The best order of 9 unequal ions on a ring

9 classical particles move on a circle of radius 1: 6 of kind A (charge q = 1) and 3 of kind B (charge q = 6). A pair at chord distance r adds qq′/r. Find the order in the ground state, and enclose its energy E₀.

Bounds, including the cost of other orders, are rounded outwards (lower ones down, upper ones up), and the closest rival's energy down and its slack up. Percentages come from the printed bounds.

Clusters first. Each pair is best off diametrically opposite, which gives AA 15 × 0.5, AB 18 × 3, BB 3 × 18. So E₀ ≥ 115.5. The sum of a triple's three such pair energies has the minimum (certified as below) AAA 1.7321 (×20), AAB 7.1576 (×45), ABB 26.1100 (×18), BBB 62.3538 (×1). Each pair lies in 7 triples, and dividing the total by 7 gives E₀ ≥ 127.00. The 126 clusters of 4, divided by 21, give 136.34. The 126 clusters of 5, divided by 35, give 144.61.

In a fixed cyclic order a pair's angle θ stays between 0 and 2π, and with r = 2 sin(θ/2) its energy has a second derivative of at least (1/8)qq′. Under shifts δ with Σqδ = 0, the pairs' Taylor terms ½ × (1/8)qq′(δ − δ′)² add up to (3/2)Σqδ², as Σq = 24. So trial angles with net torques G (per radian) bound their whole order by E ≥ E_trial − Σ (1/6)G²/q. Take AABAABAAB at 0, 24.7, 72.4, 120, 144.7, 192.4, 240, 264.7, 312.4 degrees. For each later particle, a row gives the distance, the pair energy and the torque on that particle, each calculated from the angles.
A₁ | 0.428, 2.33773, 5.339 | 1.181, 5.07953, 3.47 | 1.732, 0.57735, 0.167 | 1.906, 0.5247, 0.083 | 1.988, 3.01765, −0.164 | 1.732, 0.57735, −0.167 | 1.478, 0.67655, −0.308 | 0.807, 7.43411, −8.428
A₂ | 0.809, 7.41943, 8.391 | 1.478, 0.67655, 0.308 | 1.732, 0.57735, 0.167 | 1.988, 3.01737, 0.163 | 1.906, 0.5247, −0.083 | 1.732, 0.57735, −0.167 | 1.18, 5.0856, −3.481
B₃ | 0.807, 7.43411, 8.428 | 1.18, 5.0856, 3.481 | 1.732, 20.78461, 6 | 1.988, 3.01765, 0.164 | 1.988, 3.01737, −0.163 | 1.732, 20.78461, −6
A₄ | 0.428, 2.33773, 5.339 | 1.181, 5.07953, 3.47 | 1.732, 0.57735, 0.167 | 1.906, 0.5247, 0.083 | 1.988, 3.01765, −0.164
A₅ | 0.809, 7.41943, 8.391 | 1.478, 0.67655, 0.308 | 1.732, 0.57735, 0.167 | 1.988, 3.01737, 0.163
B₆ | 0.807, 7.43411, 8.428 | 1.18, 5.0856, 3.481 | 1.732, 20.78461, 6
A₇ | 0.428, 2.33773, 5.339 | 1.181, 5.07953, 3.47
A₈ | 0.809, 7.41943, 8.391
particle | G | slack
A₁ | 0.008 | 1.1×10⁻⁵
A₂ | 0.041 | 0.00028
B₃ | −0.049 | 6.7×10⁻⁵
A₄ | 0.008 | 1.1×10⁻⁵
A₅ | 0.041 | 0.00028
B₆ | −0.049 | 6.7×10⁻⁵
A₇ | 0.008 | 1.1×10⁻⁵
A₈ | 0.041 | 0.00028
B₉ | −0.049 | 6.7×10⁻⁵
The rows' pair energies sum to 20.22497 + 17.87835 + 60.12395 + 11.53696 + 11.6907 + 33.30432 + 7.41726 + 7.41943. The minimum for AABAABAAB is therefore in [169.5948, 169.5960].

trial for AABAABAAB | lower | upper | gap/E₀
equal spacing | 109 | 173 | 38%
equilibrium rounded to 5° | 167.7 | 169.8 | 1.2%
equilibrium rounded to 1° | 169.48 | 169.61 | 0.077%
equilibrium rounded to 0.1° | 169.5948 | 169.5960 | 0.00071%
Measured from the final upper bound, the cluster bounds leave 32%, 25%, 20% and 15%.

The closest rival, AAABAABAB, taken at 0, 23.3, 46.6, 93.1, 140.7, 165.4, 213.2, 263.3, 313.3, has the torques −0.026, 0.005, −0.005, 0.045, −0.033, 0.021, −0.034, −0.009, 0.036, so it can't go below its energy less its slack, 169.778 − 0.001 = 169.777. Certifying all 7 orders (up to rotation and reflection) at their equilibria, in interval arithmetic, took 0.02 s.
rank | order | spacings, each to the nearest degree | E, at least
1 | AABAABAAB | 25, 48, 48, 25, 48, 48, 25, 48, 48 | 169.5958
2 | AAABAABAB | 23, 23, 47, 48, 25, 48, 50, 50, 47 | 169.778
3 | AAAABABAB | 23, 22, 23, 46, 50, 50, 50, 50, 46 | 170.066
4 | AAABAAABB | 23, 23, 46, 46, 23, 23, 47, 80, 47 | 170.348
5 | AAAABAABB | 23, 22, 23, 46, 47, 25, 48, 80, 46 | 170.453
6 | AAAAABABB | 22, 21, 21, 22, 46, 50, 50, 80, 46 | 170.81
7 | AAAAAABBB | 22, 21, 21, 21, 22, 46, 81, 81, 46 | 171.61
The first equilibrium's energy is at most 169.5959. So 169.5958 ≤ E₀ ≤ 169.5959, and the ground state is AABAABAAB. Any inequivalent order costs at least 0.18 more, about 0.11% of E₀.